The order of the low levels of Li₂H⁵⁺ (equilateral triangle, R = 2 bohr)

Two electrons move in the continuum around fixed nuclei: Li(1), Li(2) and H form an equilateral triangle of side R, where R = 2. In atomic units Ĥ = h₁ + h₂ + 1/r₁₂, with h = −∇²/2 − 3/r_Li(1) − 3/r_Li(2) − 1/r_H. Energies omit the nuclear repulsion, 2·3/2 + 9/2 = 7.5. The point group is C2v, with Li(1) at (0, 1.00, −0.25), Li(2) at (0, −1.00, −0.25) and H at (0, 0, 1.48). Levels are numbered 1¹A₁, 2¹A₁, … in each sector. How much of their order can be proved?

Bounds are rounded outwards (lower ones down, upper ones up). Gaps come from the printed numbers.

The states of h below −2.01 are counted by the eigenvalues above 1 of its Birman–Schwinger kernel. Expanding that in 1518 Sturmians, with a bound on the rest, shows that eigenvalue number 12 is at most 0.967, so there are only 11: 5×a₁ + 3×b₂ + 2×b₁ + a₂. Gaussian orbitals |i⟩ approximate those, and 4×a₁ + b₁ + 3×b₂ + a₂ more allow for correlation. Bounds on their residuals prove h ≥ Σ eᵢ|i⟩⟨i| − 2.01(1 − P), where P projects on all 20. These are the main ones used below, with their radius about the centre of charge, their mean inverse distance from each kind of centre (which shows where they sit) and their e:

orbital | √⟨r²⟩ | ⟨1/r_Li(1)⟩ | ⟨1/r_H⟩ | e
1a₁ | 1.12 | 1.70 | 0.52 | −6.623
1b₂ | 1.16 | 1.80 | 0.50 | −6.419
2a₁ | 1.36 | 0.77 | 1.07 | −3.631
3a₁ | 1.45 | 0.84 | 0.50 | −3.205
1b₁ | 1.5 | 0.70 | 0.51 | −3.168
4a₁ | 2.1 | 0.62 | 0.50 | −2.683
2b₂ | 1.9 | 0.66 | 0.61 | −2.616

Without repulsion a configuration has its bare energy, the sum of its e. A state with an electron outside P is only known to lie above −6.623 − 2.01 = −8.633, a ceiling on every bound from these orbitals. Bazley's projection restores part of the repulsion: by Cauchy–Schwarz, 1/r₁₂ is at least the operator that is (Q r₁₂ Q)⁻¹ on a set Q of configurations and 0 elsewhere, so that replacement lowers every level. Here Q holds all 400 products, and the true Ĥ in the same space gives upper bounds (9.6 s). Each gap is relative to the level's distance below the one-electron ion at −6.620.

level | leading configuration (uncertified) | its bare energy | lower | upper | gap
1¹A₁ | (1a₁)² 66% | −6.623 − 6.623 = −13.246 | −12.563 | −12.551 | 0.20%
1³B₂ | 1a₁ 1b₂ over 99% | −6.623 − 6.419 = −13.042 | −12.524 | −12.517 | 0.12%
1¹B₂ | 1a₁ 1b₂ 96% | −6.623 − 6.419 = −13.042 | −11.492 | −11.317 | 3.7%
2¹A₁ | (1b₂)² 64% | −6.419 − 6.419 = −12.838 | −11.446 | −11.277 | 3.6%
1³A₁ | 1a₁ 2a₁ 97% | −6.623 − 3.631 = −10.254 | −9.648 | −9.629 | 0.63%
3¹A₁ | 1a₁ 2a₁ 89% | −6.623 − 3.631 = −10.254 | −9.582 | −9.540 | 1.4%
2³B₂ | 1b₂ 2a₁ 96% | −6.419 − 3.631 = −10.050 | −9.452 | −9.433 | 0.68%
2¹B₂ | 1b₂ 2a₁ 87% | −6.419 − 3.631 = −10.050 | −9.406 | −9.372 | 1.2%
1³B₁ | 1a₁ 1b₁ 96% | −6.623 − 3.168 = −9.791 | −9.199 | −9.177 | 0.86%
2³A₁ | 1a₁ 3a₁ 96% | −6.623 − 3.205 = −9.828 | −9.170 | −9.139 | 1.2%
1¹B₁ | 1a₁ 1b₁ 94% | −6.623 − 3.168 = −9.791 | −9.154 | −9.120 | 1.4%
4¹A₁ | 1a₁ 3a₁ 89% | −6.623 − 3.205 = −9.828 | −9.069 | −8.983 | 3.6%
1³A₂ | 1b₂ 1b₁ 92% | −6.419 − 3.168 = −9.587 | −9.004 | −8.982 | 0.93%
1¹A₂ | 1b₂ 1b₁ 86% | −6.419 − 3.168 = −9.587 | −9.003 | −8.980 | 0.97%
3³B₂ | 1b₂ 3a₁ 91% | −6.419 − 3.205 = −9.624 | −8.977 | −8.945 | 1.4%
3¹B₂ | 1b₂ 3a₁ 80% | −6.419 − 3.205 = −9.624 | −8.904 | −8.825 | 3.6%
3³A₁ | 1a₁ 4a₁ 90% | −6.623 − 2.683 = −9.306 | −8.819 | −8.802 | 0.78%
5¹A₁ | 1a₁ 4a₁ 84% | −6.623 − 2.683 = −9.306 | −8.786 | −8.759 | 1.3%
4³B₂ | 1a₁ 2b₂ 38% | −6.623 − 2.616 = −9.239 | −8.708 | −8.688 | 0.97%
4¹B₂ | 1b₂ 4a₁ 48% | −6.419 − 2.683 = −9.102 | −8.702 | −8.686 | 0.77%

The same calculation puts every other level at −8.648 or above, so exactly 11·1 + 9·3 = 38 states lie lower, counting each level's spin and spatial degeneracy. The proved order is 1¹A₁ < 1³B₂ < {1¹B₂, 2¹A₁} < 1³A₁ < 3¹A₁ < 2³B₂ < 2¹B₂ < 1³B₁ < {2³A₁, 1¹B₁} < {4¹A₁, 1³A₂, 1¹A₂} < 3³B₂ < 3¹B₂ < 3³A₁ < 5¹A₁ < {4³B₂, 4¹B₂}, with overlapping enclosures in braces. Repulsion puts 1¹A₂ below 3¹B₂, although 1b₂ 1b₁ starts 0.037 above 1b₂ 3a₁.

Separate Temple–Lehmann bounds with correlated Gaussians narrow 1¹A₁ to [−12.552465, −12.552443], 1³B₂ to [−12.5172505, −12.5172381], 1¹B₂ to [−11.3323606, −11.3323450] and 2¹A₁ to [−11.291162, −11.291100]. That sharpens the order to 1¹A₁ < 1³B₂ < 1¹B₂ < 2¹A₁ < 1³A₁ < 3¹A₁ < 2³B₂ < 2¹B₂ < 1³B₁ < {2³A₁, 1¹B₁} < {4¹A₁, 1³A₂, 1¹A₂} < 3³B₂ < 3¹B₂ < 3³A₁ < 5¹A₁ < {4³B₂, 4¹B₂}.

Where one configuration makes up at least half of both a triplet and a singlet of the same symmetry, the best of these enclosures test Hund's rule. The means are those of the pure configuration in each spin:

configuration | levels | ⟨r₁₂⟩ | ⟨1/r₁₂⟩ | singlet − triplet | lower level
1a₁ 1b₂ | 1³B₂, 1¹B₂ | 2.02, 0.735 | 0.525, 1.86 | [1.1848775, 1.1849055] | triplet
1a₁ 2a₁ | 1³A₁, 3¹A₁ | 1.77, 1.69 | 0.653, 0.784 | [0.047, 0.108] | triplet
1b₂ 2a₁ | 2³B₂, 2¹B₂ | 1.80, 1.72 | 0.646, 0.762 | [0.027, 0.080] | triplet
1a₁ 1b₁ | 1³B₁, 1¹B₁ | 1.81, 1.70 | 0.649, 0.746 | [0.023, 0.079] | triplet
1a₁ 3a₁ | 2³A₁, 4¹A₁ | 1.67, 1.58 | 0.710, 0.872 | [0.070, 0.187] | triplet
1b₂ 1b₁ | 1³A₂, 1¹A₂ | 1.79, 1.77 | 0.657, 0.715 | [−0.021, 0.024] | undecided
1b₂ 3a₁ | 3³B₂, 3¹B₂ | 1.71, 1.60 | 0.712, 0.842 | [0.041, 0.152] | triplet
1a₁ 4a₁ | 3³A₁, 5¹A₁ | 2.18, 2.14 | 0.553, 0.635 | [0.016, 0.060] | triplet